Two electrons in an elliptic quantum dot in a magnetic field

Two electrons in a trap with frequencies 1 and 1.2, and a magnetic field of cyclotron frequency 0.5, have the relative Hamiltonian H = p² + ¼[1.0625x² + 1.5025y²] − 0.25L + λ/r on ℝ², in oscillator units, with λ = 4 and L the angular momentum. E₁ ≤ E₂ ≤ … are its triplet levels that are odd under inversion.

Bounds, including ρ, are rounded outwards (lower ones down, upper ones up), and the starting bound on E₉ is lowered by a further 0.001. Gaps come from the printed numbers.

At λ = 0 the modes have frequencies ½[√(2.2² + 0.5²) ∓ √(0.2² + 0.5²)], so the levels 0.858793(i + ½) + 1.397310(j + ½), with i + j odd, begin with 1.9868 at (1, 0), 2.5254 at (0, 1), 3.7044 at (3, 0), 4.2429 at (2, 1), 4.7815 at (1, 2), 5.3200 at (0, 3), 5.4220 at (5, 0), 5.9605 at (4, 1) and 6.4991 at (3, 2). The tangent 4/r ≥ 6/2.34 − 2r²/2.34³ takes 0.6244 off each squared trap frequency, leaving modes 0.5091 and 1.0872. So E₁ ≥ 3.871 from 2.5641 + 1.5 × 0.5091 + 0.5 × 1.0872 and E₂ ≥ 4.449 from 2.5641 + 0.5 × 0.5091 + 1.5 × 1.0872.

Trial functions are rᵏ exp(ilθ) exp(−0.275r²), with θ the angle from the x axis and |l| ≤ k ≤ D. H sends rᵏ to (l² − k²)rᵏ⁻² + λrᵏ⁻¹ + (1.1k + 1.1 − 0.25l)rᵏ + (0.073125 − 0.11 cos²θ)rᵏ⁺², and between l = −1, 1 and 3, cos²θ has diagonal 1/2, 1/2, 1/2 and couplings 1/4 and 1/4.

Levels rise with λ, and if Eₙ₊₁ ≥ ρ, a state with mean η < ρ and variance σ² proves Eₙ ≥ η − σ²/(ρ − η). So start from E₉ ≥ 6.498, and raise λ while the Ritz value of E₈ (D = 28) stays under that.
λ | Ritz values just below η | η − σ²/(ρ − η) | from here on
1.2 | 4.89, 5.44, 5.82, 5.84 | 6.4427 − (1.0×10⁻²⁴)/(6.498 − 6.4427) | E₈ ≥ 6.442
2.4 | 4.69, 5.50, 6.03, 6.21 | 6.3657 − (1.9×10⁻²⁶)/(6.442 − 6.3657) | E₇ ≥ 6.365
2.7 | 4.14, 4.81, 5.65, 6.17 | 6.3116 − (2.6×10⁻²³)/(6.365 − 6.3116) | E₆ ≥ 6.311
2.9 | 3.67, 4.25, 4.89, 5.74 | 6.2577 − (7.7×10⁻²⁶)/(6.311 − 6.2577) | E₅ ≥ 6.257
3.9 | 4.17, 4.76, 5.28 | 6.2087 − (2.0×10⁻²⁶)/(6.257 − 6.2087) | E₄ ≥ 6.208

At λ = 4, take ρ = 6.208. On the lowest three Ritz vectors, each negative eigenvalue μ of H − ρ against (H − ρ)² gives one of Lehmann's lower bounds ρ + 1/μ, from E₃ down. E₁'s gap is relative to its Coulomb shift 2.23.
D | functions | E₃ | E₂ | E₁ | σ² for E₁ | gap | time
4 | 12 | [5.282, 5.363] | [4.80968, 4.81035] | [4.2147, 4.2158] | 0.0019 | 0.049% | 10 ms
6 | 24 | [5.3155, 5.3196] | [4.8100697, 4.8100790] | [4.215072, 4.215089] | 3.3×10⁻⁵ | 0.00076% | 20 ms
8 | 40 | [5.318292, 5.318381] | [4.81007577, 4.81007589] | [4.21508091, 4.21508111] | 3.9×10⁻⁷ | 9.0×10⁻⁶% | 20 ms
12 | 84 | [5.318363940, 5.318363954] | [4.810075854, 4.810075855] | [4.215081038, 4.215081039] | 2.6×10⁻¹¹ | 4.5×10⁻⁸% | 40 ms
For E₁ alone, ρ = 4.449 would have served too. E₁'s trial state has weights 0.0004, 0.0704, 0.9055, 0.0234, 0.0003 in l = −3, −1, 1, 3, 5, and under 0.0001 in each other l.